Ground-state energy of soft matter in 6 dimensions with the dome-shaped repulsion max(0, 1 − (r/1.9)²)³

Identical classical particles lie in 6 dimensions at mean density 1, with the pair energy v(r) = max(0, 1 − (r/1.9)²)³. They may coincide. Bound e₀, the infimum of the energy per particle e over all periodic configurations, with any cell and any number of particles in it.

Bounds are rounded outwards (lower ones down, upper ones up). Unless stated otherwise, gaps come from the printed bounds.

Poisson summation gives, for any smooth and rapidly falling radial h,
e = [ĥ(0) − h(0)]/2 + ½ Σ n (v − h)(r) + ½ Σ m ĥ(k),
where n is the mean number of partners at distance r, m ≥ 0 is the Bragg intensity at |k| > 0 (1 for each reciprocal vector of a lattice), and transforms use exp(−2πik·x). The first term is Cohn and Kumar's bound if h ≤ v and ĥ ≥ 0. Numerically v̂(0) = 12.156, and v̂ dips to −0.064 at k = 0.93, so h = v isn't allowed. The E₆* crystal has its first Bragg shell at 1.290, and putting that at the dip would take (1.290/0.93)⁶ = 7.1 particles per site.

The best trial crystal from a wider scan, and four of its rivals, with each pair on a site costing v(0) = 1. Both v and e use the unrounded r, and e covers all shells, with the tail bounded.
crystal | per site | first three r (n) on other sites | v(r) | e, at most
E₆ | 7 | 1.785 (504), 2.524 (1890), 3.091 (5040) | 0.00162, 0, 0 | 3.410
E₆ | 6 | 1.74 (432), 2.46 (1620), 3.013 (4320) | 0.00423, 0, 0 | 3.414
E₆ | 8 | 1.825 (576), 2.581 (2160), 3.161 (5760) | 0.000463, 0, 0 | 3.634
E₆* | 7 | 1.75 (378), 2.144 (504), 2.767 (3024) | 0.00348, 0, 0 | 3.658
E₆* | 6 | 1.706 (324), 2.089 (432), 2.697 (2592) | 0.00730, 0, 0 | 3.683
Thick alternating slabs of two crystals do better: E₆ with 7 per site (volume 0.96 per particle, e ≤ 3.547) and E₆ with 6 per site (volume 1.05 per particle, e ≤ 3.200). The lever rule gives them 5/9 and 4/9 of the particles, so e₀ ≤ 3.393.

A certificate of degree 3. With x = 0.5πr² and y = πk²/0.5, the transform takes x, x², x³ times e⁻ˣ to 3 − y, 12 − 8y + y², 60 − 60y + 15y² − y³ times 0.5^(−3) e⁻ʸ. So
h = (0.996 + 0.139x + 0.032x² − 0.018x³) e⁻ˣ has
ĥ = 0.5^(−3) (0.717 + 0.685y − 0.238y² + 0.018y³) e⁻ʸ.
Interval arithmetic proves h ≤ v and ĥ ≥ 0. It's nearly tight at r = 0 (v = 1.000, h = 0.9960), r = 1.78 (v = 0.001830, h = 0.001803) and k = 1.07 (ĥ = 0.00018). With ĥ(0) = 5.7360 it gives e₀ ≥ 2.3.

Higher degrees, verified in the same way, with the best of five widths. Gaps are relative to the correlation energy, 2.685, by which the upper bound undercuts the 6.078 of uncorrelated particles. The shells (uncertified) are the first with a weight over 0.001 in the relaxed optimum, the cheapest n, m ≥ 0 that obey Poisson's formula to that degree. No configuration need have them.
degree | x/πr² | r (n) | k (m) | lower bound | gap | seconds (for that width)
3 | 0.5 | 0 (3.79), 1.784 (602) | 1.074 (151) | 2.400 | 37% | 0.04
7 | 0.5 | 0 (4.87), 1.777 (531), 2.707 (4227) | 0.985 (90.8), 1.514 (831) | 2.953 | 16% | 0.05
15 | 0.4 | 0 (5.09), 1.778 (521), 2.63 (2933) | 0.974 (85.5), 1.441 (486) | 3.048 | 13% | 0.08
27 | 0.8 | 0 (5.09), 1.777 (520), 2.624 (2850) | 0.973 (85.3), 1.437 (468) | 3.053 | 13% | 0.2
Degree 41 gave no better verified bound. So 3.053 ≤ e₀ ≤ 3.393.

The gap, from unrounded values, shell by shell in the best trial state (within a slab, m is multiplied by its density):
crystal, per site | shell | n or m | share of gap
E₆, 7 | r = 0 | 6 | under 0.1%
E₆, 7 | r = 1.773 | 504 | 0.2%
E₆, 7 | k = 0.921 | 56.3 | 19.1%
E₆, 7 | k = 1.128 | 75 | 28.3%
E₆, 6 | r = 0 | 5 | under 0.1%
E₆, 6 | r = 1.754 | 432 | 2.9%
E₆, 6 | k = 0.931 | 51.4 | 8.5%
E₆, 6 | k = 1.14 | 68.6 | 20.5%
The density difference between the slabs, which is intensity near k = 0, supplies 2.1%. Farther shells supply 18.4%.

The last h also proves e₀ ≥ 3.553ρ − 0.5 at every density ρ. If no two particles are closer than r₀, h ≤ v is only needed beyond it, and degree 41 gives e ≥ 3.119 for r₀ = 0.2, e ≥ 3.208 for r₀ = 0.3 and e ≥ 3.621 for r₀ = 0.5. So no configuration that keeps all particles 0.5 apart can reach e₀.